Stability against breakup of an exciton on a neutral donor with hole mass 12 and electron mass 1 in a plane

Four point charges move in a continuous plane, with H = Σ pᵢ²/2mᵢ + Σᵢ<ⱼ qᵢqⱼ/rᵢⱼ and ħ = 1. Particles 1 to 4 have charges +1, +1, −1, −1 and masses ∞, 12, 1, 1. E is the bottom of the spectrum, with identical particles symmetric in space. Labels such as 13 name groups of particles. Is there a bound state, and by how much?

All bounds are rounded outwards (lower ones down, upper ones up), with T and the required −V rounded up. Percentages come from the printed numbers and, except the first trial function's, are rounded down.

By the HVZ theorem the continuum starts at the lowest breakup into two fragments. A trial energy proves binding only against lower bounds on those. A fragment with no attraction counts as 0, and a pair with attraction −g/r and ν = 1/mᵢ + 1/mⱼ has −2g²/ν. Triples are bounded below by a verified local energy (Barta) or by their pairs. Upper bounds come from Gaussians or from their own breakups. Rounded outwards:
13, 14: g = 1, ν = 1, energy −2
23, 24: g = 1, ν = 13/12, energy [−1.8462, −1.8461]
123, 124: [−2.4583, −2.4371], at least 21% below its pair 13
134: [−2.2576, −2.2402], at least 12% below its pair 13
234: [−2.0758, −2.0616], at least 11% below its pair 23

The breakups, up to symmetry, are:
fragments | their charges | energy
13 + 24 | 0, 0 | [−3.8462, −3.8461]
123 + 4 | +1, −1 | [−2.4583, −2.4371]
134 + 2 | −1, +1 | [−2.2576, −2.2402]
234 + 1 | −1, +1 | [−2.0758, −2.0616]
12 + 34 | +2, −2 | 0
The lowest is 13 + 24.

A first trial function is exp(−Σ aᵢⱼrᵢⱼ²), with a₁₃ = a₁₄ = 0.68, a₂₃ = a₂₄ = 0.56 and the rest zero. Its kinetic energy is Σaν ≈ (2 × 0.68 × 1 + 2 × 0.56 × 13/12) ≈ 2.57. Each ⟨1/r⟩ is √(2π/Ω), where Ω is the pair's resistance in a network of conductances aᵢⱼ: Ω₁₂ = 1.628, Ω₁₃ = Ω₁₄ = 1.139, Ω₂₃ = Ω₂₄ = 1.296, Ω₃₄ = 1.613. The potential energy is 1.965 − 2 × 2.349 − 2 × 2.202 + 1.974 ≈ −5.16. The total, about −2.59, is 33% short of −3.8462.

Sums of such Gaussians, symmetrized and with every aᵢⱼ locally optimized as a random search adds terms, under a growing cap on their widths, give in ball arithmetic the upper bounds U. Margins are relative, and rounded down.
Gaussians | U | margin below −3.8462 | seconds
1 | −3.16 | −17.9% | 0.03
3 | −3.92 | 1.91% | 0.09
8 | −4.50 | 16.9% | 0.3
20 | −4.6155 | 20.0% | 1.1
60 | −4.6393 | 20.6% | 2.7
200 | −4.6411 | 20.6% | 11

U first passes −3.8462 with three Gaussians. The system is bound, by at least 0.794. A separate splitting of H into triples gives E ≥ −5.895, so the binding energy is at most 2.05.

In the last trial state (⟨1/r⟩ is rounded so as to raise the energy, and ⟨r⟩ is uncertified):
pairs | qᵢqⱼ | ⟨1/r⟩ | ⟨r⟩ | ⟨r⟩ of the pair alone
12 | +1 | 2.1051 | 0.566 | –
13, 14 | −1 | 3.4433 | 0.558 | 0.500
23, 24 | −1 | 3.2349 | 0.585 | 0.542
34 | +1 | 1.9692 | 0.797 | –
Its potential energy is thus V ≤ −9.2821, and its kinetic energy is found to be T ≤ 4.1146/m₂ + 2.1492/m₃ + 2.1492/m₄. For other masses the same state, best dilated, gives E ≤ −V²/(4T). That proves binding if it's below each breakup whose fragments don't have opposite charges, since a 1/r tail binds any that do. For example:
change | T | E ≤ | those breakups ≥ | verdict
m₂ × 0.5 | 4.9842 | −4.321 | −3.715 (13 + 24) | bound
m₂ × 0.9 | 4.6794 | −4.603 | −3.831 (13 + 24) | bound
m₂ × 1.1 | 4.6102 | −4.672 | −3.860 (13 + 24) | bound
m₂ × 2 | 4.4699 | −4.818 | −3.920 (13 + 24) | bound
m₃ × 0.5 | 6.7905 | −3.171 | −2.960 (14 + 23) | bound
m₃ × 0.9 | 4.8801 | −4.413 | −3.675 (14 + 23) | bound
m₃ × 1.1 | 4.4460 | −4.844 | −4.047 (13 + 24) | bound
m₃ × 2 | 3.5667 | −6.039 | −5.847 (13 + 24) | bound
m₃ and m₄ × 0.5 | 8.9397 | −2.409 | −1.960 (13 + 24) | bound
m₃ and m₄ × 0.9 | 5.1189 | −4.207 | −3.475 (13 + 24) | bound
m₃ and m₄ × 1.1 | 4.2506 | −5.067 | −4.216 (13 + 24) | bound
m₃ and m₄ × 2 | 2.4921 | −8.643 | −7.429 (13 + 24) | bound
At the original masses it's enough that −V ≥ 8.4502 > √(4 × 4.6413 × 3.8462). The repulsions add up to at most 4.075 and can only raise thresholds, so they could all be 20% stronger.